Order of two Bloch levels at Γ in a rectangular lattice with plane group p2gg

A particle in the infinite continuum has H = −∇² + V, with

V = 3 C₁ + 2.5 C₂
C₁ = cos x cos y
C₂ = sin 2x sin y

The coordinates are the phases bᵢ·r of the cell's reciprocal basis, so ∇² = ∂x² + 2∂y², with energies in units of ħ²b₁²/2m. Reciprocal vectors G = (h, j) have integer entries, and |G|² = h² + 2j².

At Bloch vector k = (0, 0), sector A is even under (x, y) → (−x + π, y + π), and odd under (x + π, −y + π). Sector B is even under (−x, −y), and odd under (−x + π, y + π). Bound their lowest levels, E_A and E_B, and Δ = E_B − E_A.

Bounds are rounded outwards (lower ones down, upper ones up). Percentages and bounds on Δ come from the printed numbers.

Term by term V ≥ −(3×1 + 2.5×1) = −5.5, and subdividing the cell proves V ≥ v = −3.41.

Sector A has symmetrized waves of kinetic energy 1, 3, 6, …, of which nine are needed.

function | kinetic energy t | mean square
f₁ = sin x | 1 | 1/2
f₂ = cos x sin y | 3 | 1/4
f₃ = sin 2x cos y | 6 | 1/4
f₄ = sin 2y | 8 | 1/2
f₅ = sin 3x | 9 | 1/2
f₆ = sin x cos 2y | 9 | 1/4
f₇ = cos 3x sin y | 11 | 1/4
f₈ = cos 2x sin 2y | 12 | 1/4
f₉ = sin 3x cos 2y | 17 | 1/4

C₁f₁ = (1/2) f₃
C₂f₁ = (1/2) f₂ − (1/2) f₇
Vf₁ = 1.25 f₂ + 1.5 f₃ − 1.25 f₇
C₁f₂ = (1/4) f₄ + (1/4) f₈
C₂f₂ = (1/4) f₁ + (1/4) f₅ − (1/4) f₆ − (1/4) f₉
Vf₂ = 0.625 f₁ + 0.75 f₄ + 0.625 f₅ − 0.625 f₆ + 0.75 f₈ − 0.625 f₉

So f₁ has energy θ = 1, and squared couplings (after normalization) w₂ = 1.25²/2 = 0.78125, w₃ = 1.5²/2 = 1.125 and w₇ = 1.25²/2 = 0.78125. Orthogonal to f₁ and f₂, H ≥ t + v ≥ 6 − 3.41 = 2.59. So E = 0.1 is a lower bound if the Schur complement of H − E on f₁ and f₂ is nonnegative. Each other function lowers that by at most the product of its couplings over t + v − E, which leaves 1/2 × [[a, b], [b, c]], with
a = 0.9 − 1.125/2.49 − 0.78125/7.49 ≥ 0.343
c = 1.45 − 0.5625/4.49 − 0.5859375/5.49 − 0.28125/8.49 − 0.1953125/13.49 ≥ 1.17
b = 0.625
As a > 0 and ac ≥ b², E_A ≥ 0.1. From above, f₁ + u f₂ has energy (1 + 1.25 u + 1.5 u²)/(1 + 0.5 u²), and u = −0.54 gives E_A ≤ 0.67.

Sector B starts at t = 1, 2, 3, …, of which seven are needed.

function | t | mean square
g₁ = cos x | 1 | 1/2
g₂ = cos y | 2 | 1/2
g₃ = sin x sin y | 3 | 1/4
g₄ = cos 2x cos y | 6 | 1/4
g₅ = cos x cos 2y | 9 | 1/4
g₆ = sin 3x sin y | 11 | 1/4
g₇ = sin 2x sin 2y | 12 | 1/4

C₁g₁ = (1/2) g₂ + (1/2) g₄
C₂g₁ = (1/2) g₃ + (1/2) g₆
Vg₁ = 1.5 g₂ + 1.25 g₃ + 1.5 g₄ + 1.25 g₆
C₁g₂ = (1/2) g₁ + (1/2) g₅
C₂g₂ = (1/2) g₇
Vg₂ = 1.5 g₁ + 1.5 g₅ + 1.25 g₇

Here θ = 1, and w₂ = 1.5² = 2.25, w₃ = 1.25²/2 = 0.78125, w₄ = 1.5²/2 = 1.125 and w₆ = 1.25²/2 = 0.78125. Keeping g₁ and g₂, with E = −1.18 below 3 − 3.41:
a = 2.18 − 0.78125/0.77 − 1.125/3.77 − 0.78125/8.77 ≥ 0.777
c = 3.18 − 1.125/6.77 − 0.78125/9.77 ≥ 2.933
b = 1.5
As a > 0 and ac ≥ b², E_B ≥ −1.18. From above, g₁ + u g₂ has energy (1 + 3 u + 2 u²)/(1 + u²), and u = −0.72 gives E_B ≤ −0.08.

So far −1.85 ≤ Δ ≤ −0.18, which already puts B lower. Now let P project on a sector's n functions of least kinetic energy, listed above or not. Ritz's upper bound ignores the rest. Schur's lower bound keeps the couplings to them, but lowers V to −3.41 among them. Aronszajn's lowers W = V + 3.41 ≥ 0 to WP(PWP)⁻¹PW, and also bounds the second level, which Temple's inequality needs.

sector | n | Ritz (upper) | Schur | Aronszajn | Temple | (upper − best lower)/splitting | time
A | 1 | 1.00 | −0.93 | −0.69 | no bound | 206% | 3 ms
A | 3 | 0.49 | 0.26 | 0.30 | −0.09 | 23% | 2 ms
A | 7 | 0.3563 | 0.3474 | 0.3478 | 0.3140 | 1.0% | 2 ms
A | 16 | 0.349424 | 0.349322 | 0.349324 | 0.348238 | 0.012% | 2 ms
A | 36 | 0.34933394 | 0.34933391 | 0.34933391 | 0.34933344 | 3.6×10⁻⁶% | 3 ms
B | 1 | 1.00 | −2.29 | −1.63 | no bound | 320% | 2 ms
B | 3 | −0.24 | −0.63 | −0.56 | −1.07 | 39% | 3 ms
B | 7 | −0.432 | −0.488 | −0.482 | −0.620 | 6.1% | 3 ms
B | 17 | −0.47290 | −0.47302 | −0.47302 | −0.47416 | 0.015% | 3 ms
B | 38 | −0.47300489 | −0.47300492 | −0.47300492 | −0.47300532 | 3.6×10⁻⁶% | 4 ms

Hence −0.82233886 ≤ Δ ≤ −0.82233880, and B is lower. Among all the levels at this k (uncertified), E_A is band 3 and E_B is band 2.

First-order perturbation theory gives Δ = 0, missing the splitting. Second order gives 1 − 0.78125/2 − 1.125/5 − 0.78125/10 ≈ 0.3063 for A, which is provably too low, by about 5.2% of |Δ|. For B it gives 1 − 2.25/1 − 0.78125/2 − 1.125/5 − 0.78125/10 ≈ −1.9438, which is provably too low, by about 179% of |Δ|.

Against E_A ≈ 0.34933, at n = 7 the Ritz value, 0.35624, is 0.00691 too high and the Schur bound, 0.34740, is 0.00193 too low. The omitted part of the state has mean kinetic energy 15 and mean potential −0.6 (uncertified), where the bound assumes −3.41. Giving every omitted function the least of their kinetic energies, 12, makes the Schur bound 0.34320, which multiplies its error by 3.2. Using the floor −5.5 instead makes the Schur bound 0.34499, which multiplies its error by 2.2.